A few dressed operators in place of all of T1 and T2: 8 electrons in 6 orbitals of the molecule ClOC1=CC1

The molecule C₃H₃ClO (SMILES ClOC1=CC1, with its heavy atoms numbered from the left). Bond lengths in Å: C3–C4 1.31; C4–C5 1.50. We keep 8 electrons in 6 atom-centred combinations of RHF/6-31G orbitals, and freeze the other 38. They are 1 = sp(O), 2 = sp(C4→C5), 3 = sp(C5→C4), 4 = p(O), 5 = p(C3), 6 = p(C4).

H = Σ h_pq E_pq + ½ Σ (pq|rs)(E_pq E_rs − δ_qr E_ps), where E_pq = a_p†a_q + b_p†b_q, and a and b annihilate up and down electrons. Our bounds are for this finite model, defined by these rounded integrals, with h_pq = h_qp, (pq|rs) = (qp|rs) = (rs|pq) and all others zero. Repulsion integrals under 2 were replaced by their mean field. All energies are in millihartree.
h11 = −3971, h22 = −2590, h33 = −2328, h44 = −3654, h55 = −2718, h66 = −2430, h12 = −11, h13 = 6, h15 = −32, h16 = 4, h23 = −405, h24 = 3, h26 = 4, h34 = −5, h35 = −2, h36 = −6, h45 = −95, h46 = −13, h56 = −106
(11|11) = 911, (11|22) = 186, (11|33) = 177, (11|44) = 750, (11|55) = 315, (11|66) = 191, (22|22) = 775, (22|33) = 459, (22|44) = 197, (22|55) = 338, (22|66) = 593, (33|33) = 748, (33|44) = 190, (33|55) = 316, (33|66) = 355, (44|44) = 815, (44|55) = 351, (44|66) = 201, (55|55) = 647, (55|66) = 335, (66|66) = 602
(14|14) = 109, (15|15) = 2, (23|23) = 12, (26|26) = 59, (36|36) = 4, (45|45) = 3, (56|56) = 5
(11|12) = −4, (11|13) = −7, (11|14) = 5, (11|15) = −2, (11|16) = 2, (11|34) = 2, (11|45) = −13, (11|46) = 9, (11|56) = −7, (22|12) = 2, (22|13) = 5, (22|23) = 9, (22|34) = −2, (22|45) = −6, (22|46) = 6, (22|56) = −14, (33|13) = 7, (33|23) = 6, (33|34) = −3, (33|35) = 2, (33|36) = 5, (33|45) = −5, (44|13) = −3, (44|14) = 2, (44|34) = 2, (44|45) = −8, (44|46) = 10, (44|56) = −9, (55|12) = 4, (55|13) = 5, (55|45) = −2, (55|56) = −12, (66|12) = 2, (66|13) = 4, (66|14) = −2, (66|23) = −4, (66|26) = −3, (66|45) = −5, (66|46) = 6, (66|56) = −11
(14|15) = −7, (14|16) = 2, (25|26) = −3, (26|36) = 4

Can we bound the energy E of the lowest singlet to within 0.2 with a few well-chosen sums of cubic operators? The variational 2-RDM (two-electron reduced density matrix) lower bound, or bootstrap, is a semidefinite program. Its unknowns are the one- and two-body moments (expectation values), and it minimizes ⟨H⟩ under conditions that the true state meets. The moments that it finds, the minimizer, need not be those of any state. They can be taken real, and averaged over spin rotations. We start with the sum rules ⟨N⟩ = 8, ⟨E_pq N⟩ = 8⟨E_pq⟩ and ⟨S²⟩ = 0, and with ⟨O†O⟩ ≥ 0 for every O that removes two electrons (the P condition), adds two (Q) or moves one (G). The three-index conditions T1 and T2 are large, so we impose them only on a few chosen operators, such as eigenvectors of their matrices at the current minimizer. Each can give a separate inequality, or a row of a small matrix, which covers their combinations too. At each step we try further conditions, shortlist them by their results, and from that list keep the cheapest that meets the target, or else the cheapest that gains at least three quarters as much as the best.

For orbital 1, say, α1 = a1†a1, β1 = b1†b1, α1′ = 1 − α1, n1 = E11, m1 = 2 − n1, q1 = n1 − 1, S1 is its spin, and s1 projects on single occupation. A configuration lists the number of electrons in each orbital. The upper bound comes from a trial state, here the lowest singlet eigenvector, at −15754.498. Its main configurations, with their weights rounded down, are 211211 36.5%, 202211 12.6%, 220211 12.4%, 211202 10.5%, 211220 6.1%, 202202 4.7%. Numbers are computed in floating point unless they are called proved. Proved bounds are rounded outwards. Unproved energies and gains can be off by 1 in their last digit, as we round them so that they add up. Working uses the printed numbers, an expectation value given without working uses the unrounded moments, and a 0 may be a small number rounded.

Step 1. P, Q and G give −15756.085, which leaves a gap of 1.587. We show a few of the moments, rounded, in units of 10⁻⁴. We mostly pick ones that differ a lot from the trial state's, or that a test below depends on.
moment | meaning | trial state | minimizer
S2·S3 | spin correlation of sp(C4→C5) and sp(C5→C4) | −4403 | −4449
S2·S5 | spin correlation of sp(C4→C5) and p(C3) | −169 | −218
S2·S6 | spin correlation of sp(C4→C5) and p(C4) | 174 | 237
S3·S5 | spin correlation of sp(C5→C4) and p(C3) | 158 | 217
S3·S6 | spin correlation of sp(C5→C4) and p(C4) | −185 | −237
E32² | a pair from sp(C4→C5) to sp(C5→C4) | 4060 | 4021
E62E63 | electrons from sp(C4→C5) to p(C4) and from sp(C5→C4) to p(C4) | 11 | −39
Against the trial state, the minimizer changes the terms of H that move no electrons by −3.39. Among the others, it saves most on moving a pair from sp(C4→C5) to sp(C5→C4) (−0.05), then two electrons from sp(C4→C5) and sp(C5→C4) to p(C4) (−0.04), then two electrons from sp(C4→C5) to p(C3) and p(C4) (−0.04).

Erdahl's T1 condition is ⟨O†O + OO†⟩ ≥ 0 for any sum O of products of three annihilators. The three-body terms cancel. T2 is like T1, but for products of a creator followed by two annihilators.
We count one eigenvector for each spin multiplet, and mark the quartets with a star. T1's lowest eigenvalues are −23, −22, −22, −21, −14, −13, −12, −11, −0.8, −0.3. T2's lowest eigenvalues are −42, −41, −40, −39, −36, −34, −34, −32, −24, −23*. The lowest eigenvector of T2 begins 0.37 a5†b6a3 − 0.35 a6†b5a2 + 0.34 a6†b6a2 − 0.28 b6†b5b2 + 0.23 b5†b6b3. These terms carry 51% of its weight, and on their own give ⟨O†O + OO†⟩ = 960, so the small terms are what makes it negative.

To find the numbered tests, we scan thousands of simple three-index inequalities at the minimizer, and pick a few that it breaks, favouring short ones with a large estimated gain.

(1) This tests the spins and occupations of sp(C4→C5), sp(C5→C4) and p(C4) with the T2 operators u = E62a3 and v = E63a2, writing (u,v) for ⟨u†v + vu†⟩.
(u,u) = ⟨½ + ½ q2q3 − ½ q2q6 − ½ q3q6 − 2 S2·S6⟩ = 5000 + ½(−4063) − ½(−385) − ½(384) − 2(237) = 2495
(v,v) = ⟨½ + ½ q2q3 − ½ q2q6 − ½ q3q6 − 2 S3·S6⟩ = 5000 + ½(−4063) − ½(−385) − ½(384) − 2(−237) = 3443
(u,v) = ⟨−¼ − ¼ q2q3 + ¼ q2q6 + ¼ q3q6 − S2·S3 + S2·S6 + S3·S6⟩ = −2500 − ¼(−4063) + ¼(−385) + ¼(384) − (−4449) + 237 + (−237) = 2964.5
For O = 10u − 9v, (O,O) = 100(2495) + 81(3443) − 180(2964.5) = −5227, which is impossible. The trial state gives 3419.

T2′ extends T2 by letting each of its two squares add its own single annihilators, on any of the same orbitals, to O. Three sets in braces give the orbitals for each of O's three factors. Eigenvectors halfway to the trial state are taken at the mean of its moments and the minimizer's.
A condition's cost is its number of Lagrange multipliers: one for an equation or inequality, and r(r + 1)/2 for each spin block with r rows, which makes 2034 for P, Q and G. Its gain is the rise in the bound when we add it and solve again.
To search for good orbitals for a type of condition, we estimate the gains of many choices, solve with up to three of the most promising, and list the best. Other candidates may just take the orbitals of a numbered test. In all we solve with 13 conditions, and list 11.
condition | cost | gain
lowest T1 eigenvector | 1 | 0.256
lowest T2 eigenvector | 1 | 0.405
T2 on {6}†{2}{3} | 4 | 0.324
8 lowest T1 eigenvectors as separate inequalities | 8 | 0.531
8 lowest T2 eigenvectors as separate inequalities | 8 | 0.579
8 lowest T1 eigenvectors as one matrix | 36 | 1.042
8 lowest T2 eigenvectors as one matrix | 36 | 0.925
8 lowest T2 eigenvectors halfway to the trial state as one matrix | 36 | 1.012
11 lowest T1 eigenvectors as one matrix | 66 | 1.045
T2′ on the commutators [H, a_p] | 171 | 0.000
T2 on {2,6}†{1,2}{3,5} | 172 | 0.644
We keep the 8 lowest T1 eigenvectors as one matrix, and the gap falls to 0.545.

Step 2. The unit is now 10⁻⁵.
moment | meaning | trial state | minimizer
s2 | sp(C4→C5) singly occupied | 58870 | 58970
s3 | sp(C5→C4) singly occupied | 58868 | 58967
S2·S5 | spin correlation of sp(C4→C5) and p(C3) | −1686 | −828
S3·S6 | spin correlation of sp(C5→C4) and p(C4) | −1852 | −974
E32 | an electron from sp(C4→C5) to sp(C5→C4) | 97983 | 98014

T1's lowest eigenvalues are −99, −99, −85, −79, −17, −9.7, −6.4, −5.9, −3.2, −0.4. T2's lowest eigenvalues are −170, −169, −163, −159, −114, −110, −104, −102*, −102*, −97.

(2) This tests the amplitude for moving a pair from sp(C5→C4) to p(C4) with the T1 operators u = a2a3b3, v = a2b2a3 and w = a2a6b6.
(u,u) = ⟨α2α3β3 + α2′α3′β3′⟩ = ⟨½ − ½ s3 + ½ q2q3⟩ = 11.4
(v,v) = ⟨α2β2α3 + α2′β2′α3′⟩ = ⟨½ − ½ s2 + ½ q2q3⟩ = 10.2
(w,w) = ⟨α2α6β6 + α2′α6′β6′⟩ = ⟨½ − ½ s6 + ½ q2q6⟩ = 14384.5
(u,v) = ⟨b3†b2 − b3†b2α2 − b3†b2α3⟩ = ⟨−½ E32n3 + ½ E32m2⟩ = −12.6
(u,w) = ⟨a6†b6†b3a3⟩ = ⟨½ E63²⟩ = −379.9
(v,w) = ⟨−a6†b6†b2a3⟩ = ⟨−½ E62E63⟩ = −53.6
For O = 20u + 15v + w, (O,O) = 400(11.4) + 225(10.2) + 14384.5 + 600(−12.6) + 40(−379.9) + 30(−53.6) = −3124.5, which is impossible. The trial state gives 12134.

We solve with 11 conditions, and list 10.
condition | cost | gain
lowest T2 eigenvector | 1 | 0.074
(2) with any coefficients | 6 | 0.024
8 lowest T1 eigenvectors as separate inequalities | 8 | 0.092
8 lowest T2 eigenvectors as separate inequalities | 8 | 0.131
6 lowest T1 eigenvectors halfway to the trial state as one matrix | 21 | 0.122
8 lowest T2 eigenvectors halfway to the trial state as one matrix | 24 | 0.182
8 lowest T2 eigenvectors as one matrix | 29 | 0.167
8 lowest T1 eigenvectors as one matrix | 36 | 0.107
T2 on {4,5,6}†{2,3}{2,3} | 84 | 0.048
8 lowest T1 eigenvectors in one matrix with those kept | 136 | 0.277
We keep the 8 lowest T1 eigenvectors in one matrix with those kept, and the gap falls to 0.268.

Step 3. The unit is now 10⁻⁴.
moment | meaning | trial state | minimizer
q3 | excess electrons in sp(C5→C4) | 146 | 169
q5 | excess electrons in p(C3) | −214 | −249
q6 | excess electrons in p(C4) | 1160 | 1208
E54 | an electron from p(O) to p(C3) | 3056 | 3080
E64 | an electron from p(O) to p(C4) | −2669 | −2680

T1's lowest eigenvalues are −2.4, −1.7, −1.4, −1.1, −0.8, −0.7, −0.4, −0.3, −0.1, −0.1. T2's lowest eigenvalues are −6.4, −5.7, −4.9, −4.5, −4.4, −4.0, −3.4*, −3.3*, −3.3, −3.0. The lowest eigenvector of T2 begins 0.48 a5†b6a6 − 0.44 a6†b5a5 − 0.38 b5†b6b5 − 0.32 a5†b6a5 + 0.27 a6†b6a6. These terms carry 74% of its weight, and on their own give ⟨O†O + OO†⟩ = 266.

condition | cost | gain
8 lowest T1 eigenvectors as separate inequalities | 8 | 0.024
8 lowest T2 eigenvectors as separate inequalities | 8 | 0.085
8 lowest T2 eigenvectors as one matrix | 24 | 0.093
8 lowest T2 eigenvectors halfway to the trial state as one matrix | 24 | 0.109
7 lowest T1 eigenvectors halfway to the trial state as one matrix | 28 | 0.051
8 lowest T1 eigenvectors as one matrix | 36 | 0.044
16 lowest T2 eigenvectors as one matrix | 88 | 0.098
T1 on {2,3}{2,5,6}{3,5,6} | 181 | 0.015
8 lowest T1 eigenvectors in one matrix with those kept | 300 | 0.075
We keep the 8 lowest T2 eigenvectors as separate inequalities, and the gap falls to 0.183.

These three additions cost 180, and meet the target. Leaving out each addition in turn would lose 0.000, 0.285 and 0.085. So step 1's addition, the costliest that the target can spare, could now be dropped, which would save 36 and leave a gap of 0.183. For comparison, P, Q and G would leave 0.171 with all of T1 at a cost of 2695, or 0.023 with all of T2′ at a cost of 30201.

For the conditions that we kept, the Lagrange multipliers write H as a constant plus terms with nonnegative expectation values (a sum-of-squares certificate, too long to print). Rounding them and the trial state, checking in exact arithmetic and rounding the result outwards proves −15754.681 ≤ E ≤ −15754.498.
Evaluating the certificate in the trial state shows where the remaining gap is, rounded so as to add up: 0.010 in P, 0.035 in Q, 0.071 in G, 0.039 in step 2's addition and 0.028 in step 3's addition. The other condition has under 0.001.